The terms of spin 0 of h⁶ with Coulomb repulsion on a sphere: a test of Hund's first rule by pair counting

Six electrons occupy the 22 states of one l = 5 shell, without spin–orbit coupling. With n_λ the number of pairs of orbital angular momentum λ,
H = 100 n₀ + 24 n₁ + 26 n₂ + n₃ + 4 n₄ − 11 n₅ − 5 n₆ − 16 n₇ − 5 n₈ − 14 n₉ + 21 n₁₀,
scaled and rounded from Coulomb repulsion on a sphere's surface, less its monopole part. Bound E, the lowest of the 491 terms of spin 0, and compare it with the term that Hund's rules pick.

Bounds are rounded outwards (lower ones down, upper ones up), the certificate's collected terms down, and the distance to Hund's term up. Gaps and percentages come from the printed numbers.

Hund's term ⁷U occurs once and contains the determinant with m = 5, 4, 3, 2, 1, 0 up. That has n₁ = 3/11, n₃ ≈ 1.04, n₅ = 7/3, n₇ ≈ 4.25 and n₉ ≈ 7.10, so, from the unrounded numbers, E(⁷U) ≈ −185.47. Likewise m = 5, 4, 3 up and m = 5, 4, 3 down is a ¹(L = 24) state with n₆ = 28/85, n₇ = 36/17, n₈ = 139/95, n₉ = 117/17 and n₁₀ ≈ 4.21, so, from the unrounded numbers, E ≤ −50.8.

Minimizing ⟨H⟩ over mean n_λ ≥ 0, under conditions that every state obeys, bounds E from below. Of the 15 pairs, spin 0 makes Y = n₁ + n₃ + n₅ + n₇ + n₉ = S(S + 1)/2 + 3·6·4/8 = 9 triplets. So E ≥ −174.0, at n₆ = 6 and n₇ = 9. The squares of the charge and spin multipoles of rank k ≤ 10 can't be negative: G_k = 6 + 2 Σ R_k n_λ ≥ 0 and G′_k = 18 + 2 (Σ_(λ odd) − 3 Σ_(λ even)) R_k n_λ ≥ 0, with the 6j symbol R_k = 11(−1)^λ{5 5 λ; 5 5 k}. With v particles unpaired (the seniority), the quasi-spin Casimir gives n₀ = (6 − v)(18 − v)/44. The levels divide into 1 with v = 0, 5 with v = 2, 70 with v = 4 and 415 with v = 6, so n₀ ≤ 27/11.

Each step imposes the violated condition that raises the bound most. Bounds come from the unrounded minima.
1. G₂ = 6 + (390 n₀ + 351 n₁ + 277 n₂ + 176 n₃ + 60 n₄ − 55 n₅ − 149 n₆ − 198 n₇ − 174 n₈ − 45 n₉ + 225 n₁₀)/195 is −7.72 there. Imposing G₂ ≥ 0 gives E ≥ −150.5, at n₄ ≈ 0.6172, n₆ ≈ 5.383 and n₉ = 9. In its place, G₆ (which was −1.8) would give no gain and G′₇ (which was −1.8) would give no gain.
2. G₄ = 6 + (234 n₀ + 156 n₁ + 36 n₂ − 69 n₃ − 107 n₄ − 60 n₅ + 36 n₆ + 96 n₇ + 36 n₈ − 108 n₉ + 36 n₁₀)/117 is −1.22 there. Imposing G₄ ≥ 0 gives E ≥ −146.2, at n₃ ≈ 0.677, n₆ = 6, n₇ ≈ 0.135 and n₉ ≈ 8.19. In its place, G₅ (which was −2.9) would give −148.7 and G′₃ (which was −3.7) would give −149.6.
3. G₅ = 6 − (156 n₀ + 78 n₁ − 22 n₂ − 72 n₃ − 40 n₄ + 33 n₅ + 59 n₆ − 6 n₇ − 66 n₈ + 45 n₉ − 9 n₁₀)/78 is −2.63 there. Imposing G₅ ≥ 0 gives E ≥ −143.8, at n₃ ≈ 0.828, n₆ ≈ 4.49, n₇ ≈ 0.106, n₈ ≈ 1.51 and n₉ ≈ 8.07. In its place, G′₃ (which was −3.3) would give −145.0.
Now all 21 hold. For a certificate, subtract the conditions with rounded multipliers, collect terms, and give all 15 pairs the lowest coefficient:
H ≥ H − 11.04 G₂ − 3.49 G₄ − 0.8832 G₅ + 10.75 (Y − 9)
≥ −189.230 + 72.706 n₀ + 11.107 n₁ + 8.994 n₂ + 3.028 n₃ + 3.341 n₄ + 5.027 n₅ + 3.029 n₆ + 3.028 n₇ + 3.029 n₈ + 3.028 n₉ + 7.085 n₁₀
≥ −189.230 + 15·3.028 ≥ −143.9. The unrounded certificate, which isn't printed, proves the stronger −143.8.

The best S = 0 vector in 1,525 determinants, with n_λ ≈ 7×10⁻⁶, 0.01, 0.19, 0.21, 0.76, 0.59, 1.65, 2.16, 2.17, 6.03, 1.24, gives E ≤ −110.3. Its excess of 33.6 over −143.9 comes from the certificate's terms (multiplier times value in the unrounded state), led by 11.04·1.18 for G₂ (39%), 3.49·2.71 for G₄ (28%), 4.057·1.24 for n₁₀ (15%), 0.8832·3.79 for G₅ (10%) and 1.999·0.593 for n₅ (4%). The linear program (4 ms) leaves a gap of 45% of 75.2, that vector's distance to ⁷U. For O cubic in the fermion operators, O†O + OO† ≥ 0 has no three-body part. These T1 and T2 conditions (0.2 s) raise the bound to −125.1 (gap 20%).
So 60.3 ≤ E − E(⁷U) ≤ 75.2, with the lower bound from the run with T1 and T2, whose own certificate isn't printed. The terms of spin 0 obey Hund's first rule, as the sum rules already show.

Lower and upper bounds on the lowest term of each spin, measured from ⁷U:
S | how many | linear program | + T1, T2 | at most
3 | 32 | −18.4 | −6.9 | 0.0
2 | 278 | 9.4 | 25.7 | 36.1
1 | 724 | 30.8 | 48.4 | 60.9
0 | 491 | 41.6 | 60.3 | 75.2
The ground state has S = 3, and a change of spin costs at least 25.7.